A particle in a polyiamond of 33 triangles

·· ·· ▲A ▼B ▲C ▼D ▲E ·· ··
▼F ▲G ▼H ▲I ▼J ▲K ▼L ▲M ▼N
▲O ▼P ▲Q ▼R ▲S ▼T ▲U ▼V ▲W
▼X ▲Y ▼Z ▲a ▼b ▲c ▼d ▲e ··
·· ·· ·· ▼f ·· ▼g ·· ·· ··

These equilateral triangles of side 1 are joined along their common edges. Bound the lowest eigenvalue λ₁ of the continuum −∇² with hard walls. How much must be known about the higher levels?

Bounds are rounded outwards (lower ones down, upper ones up), and the tabulated levels μ are rounded down and Ritz values up. Gaps come from the printed bounds.

The area is 33√3/4, so Faber–Krahn gives λ₁ ≥ 1.271. Along the three lattice directions, chord lengths ℓ are at most (5, 4, 4) in G, H, I, J, K, P, Q, R, S, T and U; (4, 4, 4) in Z, a, b, c and d; (5, 4, 3) in L, M and V. Each chord costs at least π²/ℓ², |∇ψ|² is 2/3 of the three squared derivatives' sum, and no triangle, listed or not, has a smaller Σ1/ℓ² than the first, so λ₁ ≥ (2π²/3)(1/25 + 1/16 + 1/16) ≥ 1.085.

Crouzeix–Raviart functions are linear on each triangle and match only at edge midpoints. Their lowest level μ obeys μu = 16u − 4s, where s sums u over the other edges of an edge's two triangles. By Collatz–Wielandt, the largest s/u for any positive u on the 40 inner edges bounds μ from below:

edge | u | s | s/u ≤
AB | 19 | 39 + 30 = 69 | 3.632
AH | 39 | 19 + 51 + 72 = 142 | 3.642
BC | 30 | 19 + 30 + 62 = 111 | 3.700
CD | 30 | 30 + 62 + 19 = 111 | 3.700
CJ | 62 | 30 + 30 + 84 + 83 = 227 | 3.662
DE | 19 | 30 + 38 = 68 | 3.579
EL | 38 | 19 + 70 + 48 = 137 | 3.606
FG | 27 | 51 + 48 = 99 | 3.667
GH | 51 | 39 + 27 + 48 + 72 = 186 | 3.648
GP | 48 | 27 + 51 + 34 + 63 = 175 | 3.646
HI | 72 | 39 + 51 + 84 + 92 = 266 | 3.695
IJ | 84 | 62 + 72 + 92 + 83 = 309 | 3.679
IR | 92 | 72 + 84 + 86 + 98 = 340 | 3.696
JK | 83 | 62 + 84 + 70 + 90 = 306 | 3.687
KL | 70 | 38 + 83 + 90 + 48 = 259 | 3.700
KT | 90 | 83 + 70 + 97 + 83 = 333 | 3.700
LM | 48 | 38 + 70 + 25 + 43 = 176 | 3.667
MN | 25 | 48 + 43 = 91 | 3.640
MV | 43 | 48 + 25 + 58 + 28 = 159 | 3.698
OP | 34 | 48 + 13 + 63 = 124 | 3.648
OX | 13 | 34 + 14 = 48 | 3.693
PQ | 63 | 48 + 34 + 86 + 65 = 233 | 3.699
QR | 86 | 92 + 63 + 65 + 98 = 318 | 3.698
QZ | 65 | 63 + 86 + 36 + 54 = 239 | 3.677
RS | 98 | 92 + 86 + 97 + 87 = 362 | 3.694
ST | 97 | 90 + 98 + 87 + 83 = 358 | 3.691
Sb | 87 | 98 + 97 + 64 + 63 = 322 | 3.702
TU | 83 | 90 + 97 + 58 + 60 = 305 | 3.675
UV | 58 | 43 + 83 + 60 + 28 = 214 | 3.690
Ud | 60 | 83 + 58 + 50 + 30 = 221 | 3.684
VW | 28 | 43 + 58 = 101 | 3.608
XY | 14 | 13 + 36 = 49 | 3.500
YZ | 36 | 65 + 14 + 54 = 133 | 3.695
Za | 54 | 65 + 36 + 64 + 32 = 197 | 3.649
ab | 64 | 87 + 54 + 32 + 63 = 236 | 3.688
af | 32 | 54 + 64 = 118 | 3.688
bc | 63 | 87 + 64 + 50 + 31 = 232 | 3.683
cd | 50 | 60 + 63 + 31 + 30 = 184 | 3.680
cg | 31 | 63 + 50 = 113 | 3.646
de | 30 | 60 + 50 = 110 | 3.667

So μ ≥ 16 − 4×322/87 = 104/87, from Sb. Liu's bound 1/λ₁ ≤ 1/μ + (0.1893h)² allows for what such functions miss on triangles of side h. With h = 1 it gives λ₁ ≥ 1.146. From above, take a continuous piecewise linear ψ with these values on the lattice with h = 1/2, where dots lie on the wall:

             ·   ·   ·   ·   ·
           ·   4   6   6   4   ·
 ·   ·   ·   7  11  12  10   6   ·   ·   ·
   ·   3   8  13  16  15  12   7   2   ·
     ·   7  13  17  18  16  11   5   ·
   ·   5  11  15  17  17  13   7   2   ·
 ·   3   7  11  13  14  12   7   ·   ·   ·
   ·   3   5   7   8   8   6   2   ·
     ·   ·   ·   3   ·   3   ·   ·   ·
               ·   ·   ·   ·
                 ·       ·

With Σψ² = 4884 and Σψψ′ = 13257 over neighbouring pairs, λ₁ ≤ 32(14652 − 13257)/(14652 + 13257) ≤ 1.600. On finer meshes, the same two methods give:

h | edges | μ | lower | upper | gap/upper | time
1/2 | 179 | 1.4056 | 1.388 | 1.590 | 13% | 20 ms
1/4 | 754 | 1.455 | 1.450 | 1.522 | 4.7% | 40 ms
1/8 | 3092 | 1.474 | 1.472 | 1.499 | 1.8% | 0.1 s
1/16 | 12520 | 1.48111 | 1.4808 | 1.4908 | 0.67% | 1.2 s (also bounding λ₂ to λ₅)

The finest mesh also proves λ₂ ≥ ρ = 3.43. For a normalized trial state u of energy Λ < ρ and a field σ with div σ = −Λu, let η² = ∫|σ − ∇u|². Lehmann–Goerisch gives 1/λ₁ ≤ 1/Λ + ρη²/(Λ²(ρ − Λ)).

degree | triangles | η² | lower | upper Λ | gap/upper | time
2 | 132 | 0.018 | 1.467 | 1.499 | 2.1% | 30 ms
4 | 132 | 0.0044 | 1.4808 | 1.4886 | 0.52% | 40 ms
2 | 284, graded | 0.0026 | 1.4835 | 1.4881 | 0.31% | 30 ms
4 | 436, graded | 2.1×10⁻⁵ | 1.485761 | 1.485799 | 0.0026% | 0.1 s

Keep degree 4 without grading, whose lowest Ritz values are 1.4886, 3.455, 4.014 and 6.074. With n states, ρ must bound level n + 1 and exceed the n-th of these.

n | source of ρ | ρ | λ₁ ≥ | gap/1.4886
1 | two equal discs (Krahn–Szegő) | 2.54 | 1.478 | 0.71%
1 | h = 1/2 | 3.16 | 1.4802 | 0.56%
1 | h = 1/4 | 3.35 | 1.4806 | 0.54%
1 | h = 1/16 | 3.43 | 1.4808 | 0.52%
2 | h = 1/16 | 3.98 | 1.4815 | 0.48%
4 | h = 1/16 | 6.83 | 1.4829 | 0.38%